Bounds on Li₃H⁸⁺ (centred triangle, R = 1 bohr) carried over from other molecules

Two electrons move in the continuum around fixed nuclei: Li(1), Li(2) and Li(3) form an equilateral triangle, at a distance R from H at its centre, where R = 1. In atomic units Ĥ = h₁ + h₂ + 1/r₁₂, with h = −∇²/2 − 1/r_H − 3/r_Li(1) − 3/r_Li(2) − 3/r_Li(3). Energies omit the nuclear repulsion, 3·3/1 + 3·9/1.7321 ≈ 24.588. The point group is D3h, with H at (0, 0, 0), Li(1) at (1.00, 0, 0), Li(2) at (−0.50, 0.87, 0) and Li(3) at (−0.50, −0.87, 0). How well do certified results for other charges and sizes bound the energy E of its lowest singlet and triplet, with no new integral?

Bounds are rounded outwards (lower ones down, upper ones up), with L/κ and its weighted sum rounded down and the cost of missing charge up. Percentages come from the printed numbers.

Let another molecule have the certified lower bound L, and fit on some of these centres when enlarged κ times. Scaling gives κT − ΣZ/r + 1/r₁₂ ≥ L/κ with its charges Z, where T is the kinetic energy. Averaging over equivalent placings shares those charges out. From a library of solved molecules of comparable charge and size, a linear program picks some, with weights w that use no more repulsion than Ĥ has (Σw ≤ 1), and leave a share t = 1 − Σwκ ≥ 0 of T. If charges totalling z are missing once w is rounded down, they and tT are bounded like a hydrogenic atom, which costs z²/t for singlets and 5z²/(8t) for triplets. Then E is at least Σ wL/κ less that cost. Each row names a molecule, its charges and the centres that it is put on, and κ is the first two centres' distance here over that in the molecule (rounded up if irrational).

singlets of diatomics | L | κ | Z at H | Z at Li(1) | L/κ | w
Li₂⁴⁺ (3, 3) on Li(1), Li(2) | −10.670 | 1.732051/3 ≈ 0.57736 | 0 | 2 | −18.481 | 0.266
B₂⁸⁺ (5, 5) on H, Li(1) | −34.558 | 1/1 = 1 | 5 | 5/3 | −34.558 | 0.2
C₂¹⁰⁺ (6, 6) on Li(1), Li(2) | −44.857 | 1.732051/1.25 ≈ 1.38565 | 0 | 4 | −32.373 | 0.13
C₂¹⁰⁺ (6, 6) on Li(1), Li(2) | −43.354 | 1.732051/1.5 ≈ 1.15471 | 0 | 4 | −37.546 | 0.402
weighted sum |  | 0.99790568 | 1 | 449/150 | −31.1296 | 0.998

With z = 3·1/150 and t = 0.00209432, E ≥ −31.1296 − 0.1910 = −31.3206.

singlets of up to three centres | L | κ | Z at H | Z at Li(1) | L/κ | w
Be₂Li⁹⁺ (4, 3, 4) on Li(1), H, Li(2) | −24.262 | 1/1.25 = 0.8 | 3 | 8/3 | −30.328 | 0.268
Be₃¹⁰⁺ (4, 4, 4) on Li(1), H, Li(2) | −27.412 | 1/1.25 = 0.8 | 4 | 8/3 | −34.265 | 0.048
Be₃¹⁰⁺ (4, 4, 4) on Li(1), Li(2), Li(3) | −29.317 | 1.732051/1.25 ≈ 1.38565 | 0 | 4 | −21.158 | 0.538
weighted sum |  | 0.9982797 | 0.996 | 1123/375 | −21.1557 | 0.854

With z = 0.004 + 3·2/375 and t = 0.0017203, E ≥ −21.1557 − 0.2326 = −21.3883.

singlets of up to four centres | L | κ | Z at H | Z at Li(1) | L/κ | w
Be₃¹⁰⁺ (4, 4, 4) on Li(1), Li(2), Li(3) | −29.317 | 1.732051/1.25 ≈ 1.38565 | 0 | 4 | −21.158 | 0.366
He₃H⁵⁺ (1, 2, 2, 2) on H, Li(1), Li(2), Li(3) | −6.476 | 1/2.5 = 0.4 | 1 | 2 | −16.190 | 0.071
Li₃He⁹⁺ (2, 3, 3, 3) on H, Li(1), Li(2), Li(3) | −21.480 | 1/1 = 1 | 2 | 3 | −21.480 | 0.464
weighted sum |  | 0.9995479 | 0.999 | 2.998 | −18.8601 | 0.901

With z = 0.001 + 3·0.002 and t = 0.0004521, E ≥ −18.8601 − 0.1084 = −18.9685. From above, the library's best singlet trial function for this shape, that of He₃H⁵⁺ (1, 2, 2, 2) on H, Li(1), Li(2), Li(3), with κ = 0.8, has T ≤ 3.034, 1/r₁₂ ≤ 0.731 and Σ1/r ≥ 2.367 at H and 1.858 at Li(1)/Li(2)/Li(3), so E ≤ 3.034/0.8² + (0.731 − 2.367 − 9·1.858)/0.8 ≤ −18.206.

triplets of diatomics | L | κ | Z at H | Z at Li(1) | L/κ | w
Li₂⁴⁺ (3, 3) on Li(1), Li(2) | −10.670 | 1.732051/3 ≈ 0.57736 | 0 | 2 | −18.481 | 0.146
BeLi⁵⁺ (4, 3) on H, Li(1) | −17.246 | 1/1.25 = 0.8 | 4 | 1 | −21.558 | 0.25
C₂¹⁰⁺ (6, 6) on Li(1), Li(2) | −43.352 | 1.732051/1.5 ≈ 1.15471 | 0 | 4 | −37.544 | 0.571
O₂¹⁴⁺ (8, 8) on Li(1), Li(2) | −79.057 | 1.732051/1 ≈ 1.73206 | 0 | 16/3 | −45.644 | 0.031
weighted sum |  | 0.99732783 | 1 | 4487/1500 | −30.9404 | 0.998

With z = 3·13/1500 and t = 0.00267217, E ≥ −30.9404 − 0.1582 = −31.0986.

triplets of up to three centres | L | κ | Z at H | Z at Li(1) | L/κ | w
Li₂H⁵⁺ (3, 1, 3) on Li(1), H, Li(2) | −11.454 | 1/2 = 0.5 | 1 | 2 | −22.908 | 0.051
Be₃¹⁰⁺ (4, 4, 4) on Li(1), H, Li(2) | −26.903 | 1/1.25 = 0.8 | 4 | 8/3 | −33.629 | 0.237
Be₃¹⁰⁺ (4, 4, 4) on Li(1), Li(2), Li(3) | −28.469 | 1.732051/1.25 ≈ 1.38565 | 0 | 4 | −20.546 | 0.566
weighted sum |  | 0.9993779 | 0.999 | 2.998 | −20.7675 | 0.854

With z = 0.001 + 3·0.002 and t = 0.0006221, E ≥ −20.7675 − 0.0493 = −20.8168.

triplets of up to four centres | L | κ | Z at H | Z at Li(1) | L/κ | w
Be₃¹⁰⁺ (4, 4, 4) on Li(1), Li(2), Li(3) | −28.469 | 1.732051/1.25 ≈ 1.38565 | 0 | 4 | −20.546 | 0.366
He₃H⁵⁺ (1, 2, 2, 2) on H, Li(1), Li(2), Li(3) | −6.463 | 1/2.5 = 0.4 | 1 | 2 | −16.158 | 0.071
Li₃He⁹⁺ (2, 3, 3, 3) on H, Li(1), Li(2), Li(3) | −20.431 | 1/1 = 1 | 2 | 3 | −20.431 | 0.464
weighted sum |  | 0.9995479 | 0.999 | 2.998 | −18.1471 | 0.901

With z = 0.001 + 3·0.002 and t = 0.0004521, E ≥ −18.1471 − 0.0678 = −18.2149. From above, the library's best triplet trial function for this shape, that of He₂H₂⁴⁺ (1, 2, 2, 1) on H, Li(1), Li(2), Li(3), with κ = 2/3, has T ≤ 3.918, 1/r₁₂ ≤ 0.441 and Σ1/r ≥ 1.586 at H, 2.329 at Li(1)/Li(2) and 0.848 at Li(3), so E ≤ 3.918/(2/3)² + (0.441 − 1.586 − 6·2.329 − 3·0.848)/(2/3) ≤ −17.679.

Solving this system directly shows the losses. In brackets is each bound's distance from the direct upper bound, relative to the ionization energy (the ion's ground energy, from a separate trial function, less this level's upper bound: −9.692 + 18.425 = 8.733 for ¹A₁′, −9.692 + 17.840 = 8.148 for ³E′):

spin | direct enclosure | direct, without electron repulsion | carried lower bounds | carried upper bound
singlet | [−18.425789, −18.425653] | −19.386 (11%) | −31.3206 (148%), −21.3883 (34%), −18.9685 (6.2%) | −18.206 (2.5%)
triplet | [−17.840602, −17.840391] | −18.515 (8.3%) | −31.0986 (163%), −20.8168 (37%), −18.2149 (4.6%) | −17.679 (2.0%)